Moment hierarchy for a compass–Γ-type model on the bilayer kagome lattice, K = (−1, −1), Γ = −0.3

Spins 1/2 with Pauli matrices σ = (X, Y, Z) sit on the infinite bilayer kagome lattice. Its 2D cell has six sites (A1 to A6), and A2(0,−1) is A2 shifted by (0,−1) cells. Each cell's 15 bonds form two symmetry classes:
class 1, K₁ = −1: x-bonds A1–A2, A1–A2(0,−1), A1–A3, A1–A3(1,−1), A2–A3, A2–A3(1,0), A4–A5, A4–A5(0,−1), A4–A6, A4–A6(1,−1), A5–A6, A5–A6(1,0) (in a layer, making separate nets)
class 2, K₂ = −1: y-bonds A1–A4, A2–A5, A3–A6 (rungs, making dimers)
H = Σ K σᵞᵢσᵞⱼ + Γ Σ (σᵅᵢσᵝⱼ + σᵝᵢσᵅⱼ) counts each bond once, with Γ = −0.3. Here γ is the bond's own axis, and α and β are the other two. Bound the ground-state energy per site, e.

Bounds and proved ranges are rounded outwards (lower ends down, upper ends up). Gaps and percentages come from the printed numbers.

Let k₁, k₂ be the means of ⟨σᵞσᵞ⟩ over each class and g₁, g₂ those of ⟨σᵅσᵝ + σᵝσᵅ⟩ over each class. Then e = −2k₁ − 0.5 k₂ − 0.6 g₁ − 0.15 g₂. Squares give a first bound. Products are symmetrized, so that anticommuting strings cancel, and a string outside H is bounded by ±1.
Call A1 site 0 and A2, A3, A2(0,−1), A3(1,−1), A4 sites 1 to 5, with T₁ = X₀X₁+X₀X₂+X₀X₃+X₀X₄, T₂ = Y₀Y₅, T₃ = Y₀Z₁+Y₀Z₂+Y₀Z₃+Y₀Z₄+Z₀Y₁+Z₀Y₂+Z₀Y₃+Z₀Y₄ and T₄ = X₀Z₅+Z₀X₅. For V = −5.07 + 0.98 T₁ + T₂ + 0.31 T₃ + 0.1 T₄,
  0 ≤ V² = 25.7049 − 9.9372 T₁ − 10.14 T₂ − 3.1434 T₃ − 1.014 T₄ + 0.9604 T₁² + 1.96 T₁T₂ + 0.6076 T₁T₃ + 0.196 T₁T₄ + T₂² + 0.62 T₂T₃ + 0.2 T₂T₄ + 0.0961 T₃² + 0.062 T₃T₄ + 0.01 T₄².
On average T₁ = 4k₁, T₂ = k₂, T₃ = 4g₁, T₄ = g₂, T₁² ≤ 12 + 4k₁, T₁T₂ = 0, T₁T₃ = 4g₁, T₁T₄ ≤ 4, T₂² = 1, T₂T₃ ≤ 4, T₂T₄ = g₂, T₃² ≤ 32 + 8k₁, T₃T₄ ≤ 4 and T₄² = 2 + 2k₂, so −35.1384 k₁ − 10.12 k₂ − 10.1432 g₁ − 0.814 g₂ ≥ −44.8369.
At the same site, for V = 0.21 + 0.13 T₁ + T₂ − 0.08 T₃ − 0.61 T₄,
  0 ≤ V² = 0.0441 + 0.0546 T₁ + 0.42 T₂ − 0.0336 T₃ − 0.2562 T₄ + 0.0169 T₁² + 0.26 T₁T₂ − 0.0208 T₁T₃ − 0.1586 T₁T₄ + T₂² − 0.16 T₂T₃ − 1.22 T₂T₄ + 0.0064 T₃² + 0.0976 T₃T₄ + 0.3721 T₄².
On average T₁ = 4k₁, T₂ = k₂, T₃ = 4g₁, T₄ = g₂, T₁² ≤ 12 + 4k₁, T₁T₂ = 0, T₁T₃ = 4g₁, T₁T₄ ≥ −4, T₂² = 1, T₂T₃ ≥ −4, T₂T₄ = g₂, T₃² ≤ 32 + 8k₁, T₃T₄ ≤ 4 and T₄² = 2 + 2k₂, so 0.3372 k₁ + 1.1642 k₂ − 0.2176 g₁ − 1.4762 g₂ ≥ −3.8607.
Multiplying by 0.05759 and 0.06986 and adding gives e ≥ −2.85187 + R, with the remainder R = 0.00007 k₁ + 0.00148 k₂ − 0.00066 g₁ + 0.000006 g₂ (rounded away from zero). Since k₁ ≥ −1, k₂ ≥ −1, g₁ ≤ 2 and g₂ ≥ −2, R ≥ −0.00289. So e ≥ −2.8548.

Any state bounds e from above. These repeat a unit along the given cell vectors, perhaps with commuting or disjoint gates on top, so that interval arithmetic can evaluate them on the infinite lattice.
optimized unit | repeated by | e ≤
six unentangled spins | (1,0) (0,1) | −2.0126
six spins with 15 commuting gates exp(−iθSᶻSᶻ), one a bond, in local axes | (1,0) (0,1) | −2.1056
one 12-site cluster | (1,0) (1,−2) | −2.0827
one 12-site cluster joined by four 3-site gates | (1,0) (1,−2) | −2.1075

The matrix ⟨P†Q⟩ over any list of operators is positive semidefinite in every state. A ground state averaged over symmetries keeps its energy, so entries can be equated under translations and 24 point operations, and many vanish or coincide by spin symmetries and time reversal. Optimizing over the remaining entries, or moments, is a semidefinite program, whose dual certificate is verified in interval arithmetic. The list is centred on A1, with 1 included, and reach is the sum of an operator's sites' distances from the centre, in bonds. For example, with A1, A2, A4, A3 as sites 0 to 3, the matrix's real part includes
P \ Q | X₀ | X₁ | X₃ | iZ₀Z₁ | iZ₀Z₃
X₀ | 1 | k₁ | k₁ | (1/2)g₁ | (1/2)g₁
X₁ | k₁ | 1 | k₁ | (1/2)g₁ | 0
X₃ | k₁ | k₁ | 1 | 0 | (1/2)g₁
iZ₀Z₁ | (1/2)g₁ | (1/2)g₁ | 0 | 1 | ⟨Z₁Z₃⟩
iZ₀Z₃ | (1/2)g₁ | 0 | (1/2)g₁ | ⟨Z₁Z₃⟩ | 1

rung | operators added (how many) | moments | e ≥ | relative gap to −2.1075 | uncertified k₁, k₂, g₁, g₂ | seconds
1 | X, Y, Z to reach 1 (18); H's own bond strings to reach 1 (15) | 30 | −2.2223 | 5.4% | 0.87, 0.27, 0.45, 0.49 | <0.1
2 | X, Y, Z to reach 3 (120); H's own bond strings to reach 4 (87) | 544 | −2.2195 | 5.3% | 0.87, 0.27, 0.44, 0.51 | 1
3 | other Pauli strings on bonds to reach 2 (42) | 1070 | −2.1342 | 1.3% | 0.92, 0.17, 0.27, 0.27 | 3
4 | X, Y, Z to reach 5 (336) | 1457 | −2.1281 | 0.98% | 0.93, 0.16, 0.26, 0.26 | 12

Starting from rung 3's −2.1342, each group of operators is either dropped or extended by one shell, and the extensions' gains were used to choose rung 4:
operators | e ≥ if dropped | next reach (how many) | moments | e ≥ if extended
X, Y, Z | −2.1887 | 4 (216) | 1241 | −2.1299
H's own bond strings | −2.1364 | 5 (183) | 2003 | −2.1342
other Pauli strings on bonds | −2.2195 | 3 (138) | 2327 | −2.1302
Dropping other Pauli strings on bonds costs most, 0.0853 or 319% of that rung's gap. Of the extensions that were run, that of X, Y, Z gains most, 0.0043 or 16% of that rung's gap.

Rung 4 raises the −2.8548 worked out above to −2.1281, with a separate certificate that isn't printed. So −2.1281 ≤ e ≤ −2.1075, which is 0.0949 to 0.1155 below the unentangled state's −2.0126. Minimizing and maximizing a mean under rung 3 and e ≤ −2.1075 bounds it too.
symmetry-averaged mean | rung 4, uncertified | best trial state | proved range
k₁ | 0.928 | 0.942 | 0.838 to 0.978
k₂ | 0.158 | 0.136 | 0.038 to 0.294
g₁ | 0.255 | 0.204 | not run
g₂ | 0.262 | 0.226 | −0.037 to 0.577

At other values of Γ, rung 3 and a state with commuting gates, its repeating unit and angles chosen afresh for each row, give these bounds, beside the rung's uncertified means:
Γ | e ≥ | e ≤ | relative gap | k₁ | k₂ | g₁ | g₂
−0.9 | −3.0184 | −2.8359 | 6.4% | 0.51 | 0.35 | 0.80 | 0.85
−0.7 | −2.6334 | −2.4904 | 5.7% | 0.61 | 0.31 | 0.70 | 0.80
−0.5 | −2.3243 | −2.2470 | 3.4% | 0.79 | 0.22 | 0.49 | 0.56
−0.1 | −2.0468 | −2.0393 | 0.37% | 0.98 | 0.15 | 0.09 | 0.08
0.1 | −2.0468 | −2.0393 | 0.37% | 0.98 | 0.15 | −0.09 | −0.08
0.5 | −2.3243 | −2.2470 | 3.4% | 0.79 | 0.22 | −0.49 | −0.56